Anisotropic chiral Rabi model: fifth level of a sector

A doublet (σz = ±1, σ₊ = σ₋† = |↑⟩⟨↓|) couples to untruncated oscillators a and b. In units of a's quantum,
H = a†a + 0.5b†b + 1.5(aσ₊ + a†σ₋) + 0.2(b†σ₊ + bσ₋).
Enclose the fifth-lowest eigenvalue E among the states that H connects to |0,1,↓⟩ (no quanta in a, one in b).

Bounds are rounded outwards (lower ones down, upper ones up). Gaps come from the printed numbers.

aσ₊ annihilates |0,1,↓⟩, and b†σ₊ and a†σ₋ alternately generate |0,1,↓⟩, |0,2,↑⟩, |1,2,↓⟩, |1,3,↑⟩, |2,3,↓⟩, …. In this chain d(n) = ⟨n|H|n⟩ and β(n) = ⟨n−1|H|n⟩², counting sites from 0.
|j,j+1,↓⟩: d(2j) = j + 0.5(j+1) = 1.5j + 0.5, β(2j) = 2.25j.
|j,j+2,↑⟩: d(2j+1) = j + 0.5(j+2) = 1.5j + 1, β(2j+1) = 0.04(j+2).
Thus d = 0.5, 1, 2, 2.5, 3.5, 4, 5, 5.5, … and β = 0, 0.08, 2.25, 0.12, 4.5, 0.16, 6.75, 0.2, ….

For any weight q > 0, a link can lower the energy by at most qψ(n)² + (β/q)ψ(n−1)², by a completed square. So H ≥ diag R, with R(n) = d(n) − q(n) − β(n+1)/q(n+1) and q(0) = 0. For the tail, q(2j) = 0.75j and q(2j+1) = 0.16(j+2) give
R(2j) = 1.5j + 0.5 − 0.75j − 0.25 = 0.75j + 0.25,
R(2j+1) = 1.5j + 1 − 0.16(j+2) − 3 = 1.34j − 2.32.
Beyond site 12, R(n) ≥ R(14) = 5.5 ≥ x = 2.927, so there the pivots of H − x, eliminated inwards by p(n) = d(n) − x − β(n+1)/p(n+1), are at least q(n). From q(13) = 1.28, rounding down:
p(12): 6.573 − 0.32/1.28 → 6.323
p(11): 5.573 − 13.5/6.323 → 3.437
p(10): 5.073 − 0.28/3.437 → 4.991
p(9): 4.073 − 11.25/4.991 → 1.818
p(8): 3.573 − 0.24/1.818 → 3.44
p(7): 2.573 − 9/3.44 → −0.044
p(6): 2.073 + 0.2/0.044 → 6.618
p(5): 1.073 − 6.75/6.618 → 0.053
p(4): 0.573 − 0.16/0.053 → −2.446
p(3): −0.427 + 4.5/2.446 → 1.412
p(2): −0.927 − 0.12/1.412 → −1.012
p(1): −1.927 + 2.25/1.012 → 0.296
p(0): −2.427 − 0.08/0.296 → −2.698
With four negative pivots, Sylvester's law of inertia allows at most four levels below x, so E ≥ 2.927.

Cutting the chain after site 12 can only raise each level (Ritz). At x = 2.929, rounding up:
p(12): 6.571 → 6.571
p(11): 5.571 − 13.5/6.571 → 3.517
p(10): 5.071 − 0.28/3.517 → 4.992
p(9): 4.071 − 11.25/4.992 → 1.818
p(8): 3.571 − 0.24/1.818 → 3.439
p(7): 2.571 − 9/3.439 → −0.046
p(6): 2.071 + 0.2/0.046 → 6.419
p(5): 1.071 − 6.75/6.419 → 0.02
p(4): 0.571 − 0.16/0.02 → −7.429
p(3): −0.429 + 4.5/7.429 → 0.177
p(2): −0.929 − 0.12/0.177 → −1.606
p(1): −1.929 + 2.25/1.606 → −0.528
p(0): −2.429 + 0.08/0.528 → −2.277
Five are negative, so E < 2.929.

Likewise, with more digits and enough sites to converge, for levels 1 to 6:
level | uncoupled | lower | upper
1 | 0.5 | −0.1863 | −0.1862
2 | 1 | 0.5518 | 0.5519
3 | 2 | 0.8005 | 0.8006
4 | 2.5 | 1.8238 | 1.8239
5 | 3.5 | 2.9286 | 2.9287
6 | 4 | 3.0996 | 3.0997
Levels 5 and 6 stay at least 0.170 apart.

Levels 4 to 6 have the mean spacing D ≈ 0.638. Each row is a separate certificate, whose pivots keep more digits than the worked ones.
last site kept | lower (pivots) | upper (chain cut there) | gap/D | time
4 | 0.36 (tail) | 5.20 | 7.6 | 3 ms
5 | 1.70 (tail) | 3.95 | 3.5 | 3 ms
7 | 2.58 | 3.10 | 0.82 | 3 ms
9 | 2.893 | 2.959 | 0.10 | 2 ms
12 | 2.928617 | 2.928643 | 4.1e-5 | 2 ms
14 | 2.928636367 | 2.928636441 | 1.2e-7 | 3 ms
(tail): set by the least R further out.

The uncertified eigenvector's largest weights are 52.0% on |3,5,↑⟩, 39.5% on |4,5,↓⟩ and 3.3% on |2,4,↑⟩, with ⟨a†a⟩ ≈ 3.41, ⟨b†b⟩ ≈ 4.99 and ⟨σz⟩ ≈ 0.168.